Borromean windows of AAABC and its parts, in exponential wells

Particles move in the three-dimensional continuum at zero total momentum, with H = Σkᵢpᵢ² + gΣxᵢⱼ v(rᵢⱼ), p = −i∇ and v(r) = −exp(−r). Here k = ħ²/2m is 1/5 for A, 1 for B and 1/3 for C, and x is 0 for AA, 1 for AB, 0.38 for AC and 0.56 for BC. Like particles are bosons. For AAB, AAC, ABC, AAAB, AAAC, AABC and AAABC, numbered as written, bound the critical g above which H has negative spectrum. Which can be bound while none of their parts is?

Bounds are rounded outwards (lower ones down, upper ones up), which can only narrow a proved window. The table's ratios come from the printed bounds, and are also rounded outwards.

Counting nodes at zero energy shows that p² + gv first binds at g₀ ∈ [1.4457, 1.4458]. So a pair binds at g₀(kᵢ + kⱼ)/x, which is in [1.734, 1.735] for AB, [2.029, 2.030] for AC and [3.442, 3.443] for BC.
If the kinetic energy T is at least Σaᵢⱼpᵢⱼ², with each pᵢⱼ conjugate to rᵢⱼ, then H ≥ 0 for g ≤ g₀ min(a/x). The naive shares (kᵢ + kⱼ)/(number of bodies − 1) drop each pair's overall motion, and Hall and Post's (kᵢ + kⱼ)(mᵢ + mⱼ)/Σm do not. Better still, take a simplex with squared edges Dᵢⱼ, put (Dⱼₗ − Dᵢₗ)/2Dᵢⱼ of each spectator's pₗ into pᵢⱼ, match T whenever pᵢ = −pⱼ and the rest vanish, and tune D until a is nearly proportional to x. Shares and their equations are exact rationals, used unrounded, and decimals of a/x are rounded down. In the other direction, a trial state has negative energy above g = ⟨T⟩/⟨−Σxv⟩.

AAB. For AB, the naive a/x = 3/5 gives 0.867, and Hall and Post's 0.6545 gives 0.946. Edges D₁₂ = 24 and D₁₃ = 26 give p₁₂ = (p₁ − p₂)/2 and p₁₃ = (p₁ − p₃)/2 + (1/26)p₂. Matching needs
a₁₂ + 0.4260 a₁₃ ≈ 0.4
(1/4) a₁₂ + 1.2899 a₁₃ ≈ 1.2
so T = 0.004 p₁₂² + 0.9295 (p₁₃² + p₂₃²). Now a/x ≥ 0.9295, and nothing binds up to 1.343. A Gaussian with ⟨r²⟩ ≈ (14.0, 15.1) has ⟨T⟩ ≤ 0.2783 and ⟨Σxv⟩ ≤ −0.1366, so its energy is negative from g = 2.038.

AAC. For AC, the naive a/x = 0.7017 gives 1.014, and Hall and Post's 0.8636 gives 1.248. Edges D₁₂ = 35 and D₁₃ = 27 give p₁₂ = (p₁ − p₂)/2 and p₁₃ = (p₁ − p₃)/2 − (4/27)p₂. Matching needs
a₁₂ + 0.8402 a₁₃ ≈ 0.4
(1/4) a₁₂ + 1.1238 a₁₃ ≈ 0.5333
so T ≈ 0.001551 p₁₂² + 0.4742 (p₁₃² + p₂₃²). Now a/x ≥ 1.247, and nothing binds up to 1.802. A Gaussian with ⟨r²⟩ ≈ (19.6, 15.1) has ⟨T⟩ ≤ 0.1419 and ⟨Σxv⟩ ≤ −0.05193, so its energy is negative from g = 2.733.

ABC. For AB, AC and BC, the naive a/x = (3/5, 0.7017, 25/21) gives 0.867, and Hall and Post's (4/5, 1.247, 1.058) gives 1.156. Edges D₁₂ = 43, D₁₃ = 35 and D₂₃ = 58 give p₁₂ = (p₁ − p₂)/2 + (23/86)p₃, p₁₃ = (p₁ − p₃)/2 + (3/14)p₂ and p₂₃ = (p₂ − p₃)/2 − (2/29)p₁. Matching needs
a₁₂ + (4/49) a₁₃ + 0.3237 a₂₃ ≈ 1.2
0.0541 a₁₂ + a₁₃ + 0.1858 a₂₃ ≈ 0.5333
0.5890 a₁₂ + (25/49) a₁₃ + a₂₃ ≈ 1.333
so T ≈ 0.9882 p₁₂² + 0.3759 p₁₃² + 0.5595 p₂₃². Now a/x ≥ (0.9881, 0.9893, 0.9991), and nothing binds up to 1.428. A Gaussian with ⟨r²⟩ ≈ (14.7, 12.4, 19.9) has ⟨T⟩ ≤ 0.2827 and ⟨Σxv⟩ ≤ −0.1300, so its energy is negative from g = 2.175.

AAAB. For AB, the naive a/x = 2/5 gives 0.578, and Hall and Post's 9/20 gives 0.650. Edges D₁₂ = 300 and D₁₄ = 301 give p₁₂ = (p₁ − p₂)/2 and p₁₄ = (p₁ − p₄)/2 + (1/602)(p₂ + p₃). Matching needs
(3/2) a₁₂ + 0.4967 a₁₄ ≈ 0.4
(1/2) a₁₂ + 1.5033 a₁₄ ≈ 1.2
so T ≈ 0.002647 (p₁₂² + p₁₃² + p₂₃²) + 0.7973 (p₁₄² + p₂₄² + p₃₄²). Now a/x ≥ 0.7973, and nothing binds up to 1.152. A Gaussian with ⟨r²⟩ ≈ (15.1, 15.1) has ⟨T⟩ ≤ 0.3585 and ⟨Σxv⟩ ≤ −0.2050, so its energy is negative from g = 1.749.

AAAC. For AC, the naive a/x = 0.4678 gives 0.676, and Hall and Post's 0.6237 gives 0.901. Edges D₁₂ = 31 and D₁₄ = 23 give p₁₂ = (p₁ − p₂)/2 and p₁₄ = (p₁ − p₄)/2 − (4/23)(p₂ + p₃). Matching needs
(3/2) a₁₂ + 0.9083 a₁₄ ≈ 0.4
(1/2) a₁₂ + 1.2127 a₁₄ ≈ 0.5333
so T ≈ 0.0004617 (p₁₂² + p₁₃² + p₂₃²) + 0.4396 (p₁₄² + p₂₄² + p₃₄²). Now a/x ≥ 1.156, and nothing binds up to 1.671. A Gaussian with ⟨r²⟩ ≈ (20.3, 15.1) has ⟨T⟩ ≤ 0.1972 and ⟨Σxv⟩ ≤ −0.07790, so its energy is negative from g = 2.532.

AABC. For AB, AC and BC, the naive a/x = (2/5, 0.4678, 0.7936) gives 0.578, and Hall and Post's (18/35, 0.8020, 0.6802) gives 0.743. Edges D₁₂ = 71, D₁₃ = 86, D₁₄ = 73 and D₃₄ = 103 give p₁₂ = (p₁ − p₂)/2, p₁₃ = (p₁ − p₃)/2 + (15/172)p₂ + (15/86)p₄, p₁₄ = (p₁ − p₄)/2 + (1/73)p₂ + (17/146)p₃ and p₃₄ = (p₃ − p₄)/2 − (13/206)(p₁ + p₂). Matching needs
a₁₂ + 0.3408 a₁₃ + 0.4730 a₁₄ ≈ 0.4
(1/4) a₁₂ + 1.3448 a₁₃ + 0.1577 a₁₄ + 0.3171 a₃₄ ≈ 1.2
(1/4) a₁₂ + 0.1136 a₁₃ + 1.2639 a₁₄ + 0.1909 a₃₄ ≈ 0.5333
0.9097 a₁₃ + 0.7600 a₁₄ + a₃₄ ≈ 1.333
so T ≈ 0.005427 p₁₂² + 0.7572 (p₁₃² + p₂₃²) + 0.2886 (p₁₄² + p₂₄²) + 0.4251 p₃₄². Now a/x ≥ (0.7572, 0.7595, 0.7591), and nothing binds up to 1.094. A Gaussian with ⟨r²⟩ ≈ (12.8, 15.2, 13.3, 18.3) has ⟨T⟩ ≤ 0.3748 and ⟨Σxv⟩ ≤ −0.2253, so its energy is negative from g = 1.664.

AAABC. For AB, AC and BC, the naive a/x = (3/10, 0.3508, 25/42) gives 0.433, and Hall and Post's (0.3789, 0.5909, 0.5012) gives 0.547. Edges D₁₂ = 85, D₁₄ = 94, D₁₅ = 82 and D₄₅ = 104 give p₁₂ = (p₁ − p₂)/2, p₁₄ = (p₁ − p₄)/2 + (9/188)(p₂ + p₃) + (11/94)p₅, p₁₅ = (p₁ − p₅)/2 − (3/164)(p₂ + p₃) + (5/82)p₄ and p₄₅ = (p₄ − p₅)/2 − (3/52)(p₁ + p₂ + p₃). Matching needs
(3/2) a₁₂ + 0.4088 a₁₄ + 0.5373 a₁₅ ≈ 0.4
(1/2) a₁₂ + 1.6003 a₁₄ + 0.2053 a₁₅ + 0.3110 a₄₅ ≈ 1.2
(1/2) a₁₂ + 0.1562 a₁₄ + 1.4641 a₁₅ + 0.1956 a₄₅ ≈ 0.5333
1.1421 a₁₄ + 0.9441 a₁₅ + a₄₅ ≈ 1.333
so T ≈ 0.002045 (p₁₂² + p₁₃² + p₂₃²) + 0.6474 (p₁₄² + p₂₄² + p₃₄²) + 0.2462 (p₁₅² + p₂₅² + p₃₅²) + 0.3615 p₄₅². Now a/x ≥ (0.6473, 0.6478, 0.6455), and nothing binds up to 0.933. A Gaussian with ⟨r²⟩ ≈ (14.1, 15.4, 13.7, 17.1) has ⟨T⟩ ≤ 0.4542 and ⟨Σxv⟩ ≤ −0.3201, so its energy is negative from g = 1.419.

Sums of correlated Gaussians (their number and time in brackets) give upper bounds. The last column is the critical g relative to the g at which one of the cluster's pairs first binds, so it is at most 1.
cluster | critical g ≥ | ≤, small basis | ≤, large basis | ratio
AAB | 1.343 | 1.575 (8, 0.1 s) | 1.568 (32, 1.2 s) | [0.774, 0.905]
AAC | 1.802 | 2.003 (8, 0.1 s) | 1.984 (32, 1.0 s) | [0.887, 0.978]
ABC | 1.428 | 1.720 (8, 0.1 s) | 1.683 (32, 0.7 s) | [0.823, 0.971]
AAAB | 1.152 | 1.428 (6, 0.3 s) | 1.421 (28, 4.0 s) | [0.663, 0.820]
AAAC | 1.671 | 1.943 (6, 0.3 s) | 1.920 (28, 4.3 s) | [0.823, 0.947]
AABC | 1.094 | 1.394 (10, 0.2 s) | 1.383 (48, 5.6 s) | [0.630, 0.798]
AAABC | 0.933 | 1.231 (6, 0.4 s) | 1.217 (28, 10 s) | [0.537, 0.702]
AAB is bound with no bound part for 1.568 < g ≤ 1.734. AAC is bound with no bound part for 1.984 < g ≤ 2.029. ABC is bound with no bound part for 1.683 < g ≤ 1.734. AAAB has negative spectrum before any pair does, but AAB is only excluded up to 1.343, so which of them binds first is undecided. AAAC has negative spectrum before any pair does, but AAC is only excluded up to 1.802, so which of them binds first is undecided. AABC has negative spectrum before any pair does, but AAB is only excluded up to 1.343, so which of them binds first is undecided. AAABC has negative spectrum before any pair does, but AABC is only excluded up to 1.094, so which of them binds first is undecided.